One qubit and two modes with rotating-wave and transverse coupling

With Pauli matrices X, Y, Z and untruncated oscillators a and b, in units of a's quantum,
H = 0.5Z + a†a + 0.5b†b + [(X − iY)a† + h.c.] + X(b + b†).
Bound the ground energy E from below, by sums of squares and by constraints on the ground state's moments.

Bounds are rounded outwards (lower ones down, upper ones up). Gaps and percentages come from the printed numbers, unless stated otherwise.

H is real and commutes with Z(−1)^(a†a + b†b). A Ritz state with up to 25 quanta gives E ≤ −3.10100, which is S ≈ 2.60 below the uncoupled level at −0.500. Dropping the squares A†A with A = X − iY + a and 0.5A†A with A = 2X + b leaves −4 − 1.5Z, so E ≥ −5.5000, a gap of 0.92 S.

Any other squares A†A may be dropped too, if what remains acts on the qubit alone. Letting A combine a, a†, b, b† and qubit operators of the same symmetry gives −4.0816, closing 59% of that gap. Further terms in A, the best pair first:
Za and Za†: −3.2385, 94% closed (in their place, the pair with Zb would reach about −3.2515).
Zb and Zb†: −3.1852, 96% closed.

Pruned and rounded, such a certificate is H = R + Σ Qᵢⱼvᵢ†vⱼ, with Q positive semidefinite and given by its lower triangle:
v = (X, iY, a, a†, b†, Za, Za†, Zb),
Q = [0.995; −0.197, 2.064; 0.394, −0.206, 0.355; 0.165, 0.218, 0.039, 0.061; 0.181, −0.02, −0.007, 0.037, 0.067; −0.355, 0.378, −0.053, −0.027, −0.098, 0.501; 0.221, 0.063, 0.027, 0.053, 0.065, −0.039, 0.083; −0.02, 0.819, −0.065, 0.098, 0, −0.037, 0.007, 0.433].
Expanding reproduces H's terms with oscillators, for example:
Xa: 0.394 + 0.165 + 0.378 + 0.063 = 1
iYa: 0.355 + 0.221 + 0.206 + 0.218 = 1
Xb: 0.181 + 0.819 = 1
a†a: 0.355 + 0.061 + 0.501 + 0.083 = 1
b†b: 0.067 + 0.433 = 0.5
iYb: 0.02 − 0.02 = 0
a²: 0.039 − 0.039 = 0
ab: −0.007 + 0.007 = 0
b†a: 0.037 − 0.037 = 0
Za²: 0.027 − 0.027 = 0
What remains is R = −3.27, so E ≥ −3.27. This short version closes 93% of the first gap.

Allowing every A that is linear in the oscillators is the same as minimizing ⟨H⟩ over moments of degree 2 with all ⟨A†A⟩ ≥ 0, and gives −3.1852. An eigenstate also has ⟨[H, O]⟩ = 0, which that optimum violates. Of the most violated cases, these four gain most, with shares from unrounded bounds:
[H, Xb] = −1 − 0.5Xb + iYb + 2(Zab − Za†b) has the mean 0.35. Imposed alone, it closes 48% of what is left.
[H, Xa] = −1 − Z − Xa + iYa + 2(Za² − Za†a) has the mean 0.32. Imposed alone, it closes 16% of what is left.
[H, iYb] = −Z + Xb − 0.5iYb − 2(Zab + Za†b + Zb² + Zb†b) has the mean −0.48. Imposed alone, it closes 1.4% of what is left.
[H, iYa] = −1 − Z + Xa − iYa − 2(Za² + Za†a + Zab + Zb†a) has the mean −0.21. Imposed alone, it closes under 1% of what is left.
A ground state has ⟨O†[H, O]⟩ ≥ 0 as well, since O cannot lower its energy. The cases that limit the fourth moments are
O = a²: ⟨2Xa†²a − 2iYa†²a + 2a†²a²⟩ ≤ 0.
O = ab: ⟨Xa†b†a + Xa†b†b − iYa†b†b + 1.5a†b†ab⟩ ≤ 0.
O = b²: ⟨2Xb†²b + b†²b²⟩ ≤ 0.

In the table O runs over the products whose commutator fits the degree, and ⟨Oᵢ†[H, Oⱼ]⟩ is a positive matrix.
constraints | moments | lower bound | gap/S | time
degree 2: squares | 17 | −3.1852 | 0.032 | 10 ms
and [H, O] | 17 | −3.1116 | 0.0041 | 10 ms
and O†[H, O] | 17 | −3.1116 | 0.0041 | 20 ms
degree 4: squares alone | 75 | −3.1852 | 0.032 | 50 ms
and O†[H, O] for O = a², ab, b² | 75 | −3.1157 | 0.0057 | 30 ms
and [H, O] | 75 | −3.1030 | 7.7e-4 | 40 ms
and O†[H, O] | 75 | −3.10120 | 7.7e-5 | 80 ms
Squares of degree 4 alone gain nothing, as their quartic terms cannot cancel. The solver's residuals are bounded with the ground state's ‖aᵏψ‖ ≤ 2ᵏ and ‖bᵏψ‖ ≤ 2ᵏ, which follow from taking those powers for O. Maximizing ⟨H⟩ under the last row's constraints gives E ≤ −3.0942 with no trial state.

With ⟨H⟩ held below the Ritz bound, the sixth row encloses these moments of the equal mixture of ground states:
moment | first row's optimum (uncertified) | proved
⟨Z⟩ | −0.024 | [−0.061, −0.053]
⟨Xa⟩ | −0.983 | [−0.967, −0.957]
⟨iYa⟩ | −0.150 | [−0.102, −0.093]
⟨Xb⟩ | −1.881 | [−1.94, −1.90]
⟨a²⟩ | 0.833 | [0.85, 0.88]
⟨a†a⟩ | 1.032 | [0.97, 0.99]
⟨b†b⟩ | 3.651 | [3.76, 3.89]